Two-mode Dicke model of 2 qubits with a diamagnetic term

N = 2 qubits with Pauli matrices X, Y, Z couple to two untruncated modes through q = a + a†, q′ = b + b† and y = ΣXᵢ/√N. In units of a's quantum,
H = a†a + 2.25b†b + 2ΣZᵢ + 0.1q² + 0.2qy + 0.4q′y.
Enclose the ground energy E over all spin sectors, and ⟨q²⟩.

Bounds and percentage ranges are rounded outwards (lower ends down, upper ends up), and product states' energies are rounded up. Gaps and percentage errors come from the printed numbers.

With |A|² = A†A, a†a = |a − a†|²/4 + q²/4 − 1/2, so the commuting coordinates x = (q, q′, y) have the potential xᵀKx/4, with K = [1.4, 0, 0.4; 0, 2.25, 0.8; 0.4, 0.8, 0]. The qubits' splitting is Δ = 4. If their total spin were an oscillator (Holstein–Primakoff), the squared frequencies would be the eigenvalues of diag(1, 2.25, 4)(K + diag(0, 0, 4)), so z³ − 22.4625z² + 104.0875z − 102.096 = 0 and z ≈ 1.35, 4.57, 16.5. The unrounded roots estimate E as (Σ√z − 7.25)/2 − 4 ≈ −3.94152. A product state with ⟨X⟩ = 0, and each mode in its best Gaussian state, gives E ≤ −3.90839. Ritz's method on 9963 permutation-symmetric states about it gives E ≤ −3.94118, a gain of C ≈ 0.0328.

From below, subtract |A|²/4 for one operator A on each mode and each qubit, as if the ground state were a Gaussian in x.
For a: A = (a − a†) + 1.172q − 0.012q′ + 0.079y. Its commutator leaves (1.172 − 1)/2 = 0.086.
For b: A = 1.5(b − b†) − 0.018q + 1.477q′ + 0.194y. Its commutator leaves (2.2155 − 2.25)/2 = −0.01725.
For a qubit: A = −icY + 2.012(X − y/√2) + (0.156q + 0.257q′ + 2y)/√2. Its own X has the weight 2.012 + (2 − 2.012)/2 = 2.006, so c = 4/2.006 ≈ 1.99402 makes the commutator supply 2Z. In the sum over the group, Σ(X − y/√N)² = N − y² and its cross terms cancel, so the group costs 2(c² + 2.012²)/4 ≤ 4.01213.
Let W's rows be the linear forms in x that end each A. What is left of K is
K + diag(0, 0, 2.012²) − WᵀW = [0.001756, 0.000558, −0.001096; 0.000558, 0.002278, 0.00041; −0.001096, 0.00041, 0.004267].
That is positive semidefinite, with the nonzero pivots 0.0018, 0.0021, 0.0033, so E ≥ 0.086 − 0.01725 − 4.01213 = −3.94338.

With more digits, and with parts of W left out:
restriction | lower bound | gap/C | time
no x in the modes' A (adiabatic) | −5.626 | 51 | 10 ms
W diagonal | −4.532 | 18 | 10 ms
no q or q′ in the qubits' A | −4.010 | 2.1 | 10 ms
no y in the modes' A | −3.958 | 0.51 | 10 ms
no restriction | −3.94132 | 0.0043 | 10 ms
The oscillator estimate is too low by 0.60% to 1.1% of C.

Re-optimized squares give H + 0.01q² ≥ −3.93281 and H − 0.01q² ≥ −3.94996. Subtracting E ≤ −3.94118 and dividing shows 0.837 ≤ ⟨q²⟩ ≤ 0.878 in the ground state, where a's vacuum has 1.

With one thing changed, and C taken afresh in each row:
change | product state's energy (⟨X⟩ = 0) | oscillator estimate | E | gap/C
mode–qubit couplings × 0.25 | −3.9083920 | −3.9104034 | [−3.9104030, −3.9104022] | 4.0e-4
× 0.5 | −3.9083920 | −3.9164829 | [−3.9164714, −3.9164636] | 9.7e-4
× 0.75 | −3.908392 | −3.926771 | [−3.926710, −3.926670] | 0.0022
× 1.5 | −3.90839 | −3.98614 | [−3.98494, −3.98419] | 0.0099
× 2 | −3.9083 | −4.0563 | [−4.0516, −4.0486] | 0.021
each N × 4 | −15.908392 | −15.941520 | [−15.941468, −15.941434] | 0.0010
each N × 20 | −79.9083920 | −79.9415196 | [−79.9415110, −79.9415024] | 2.6e-4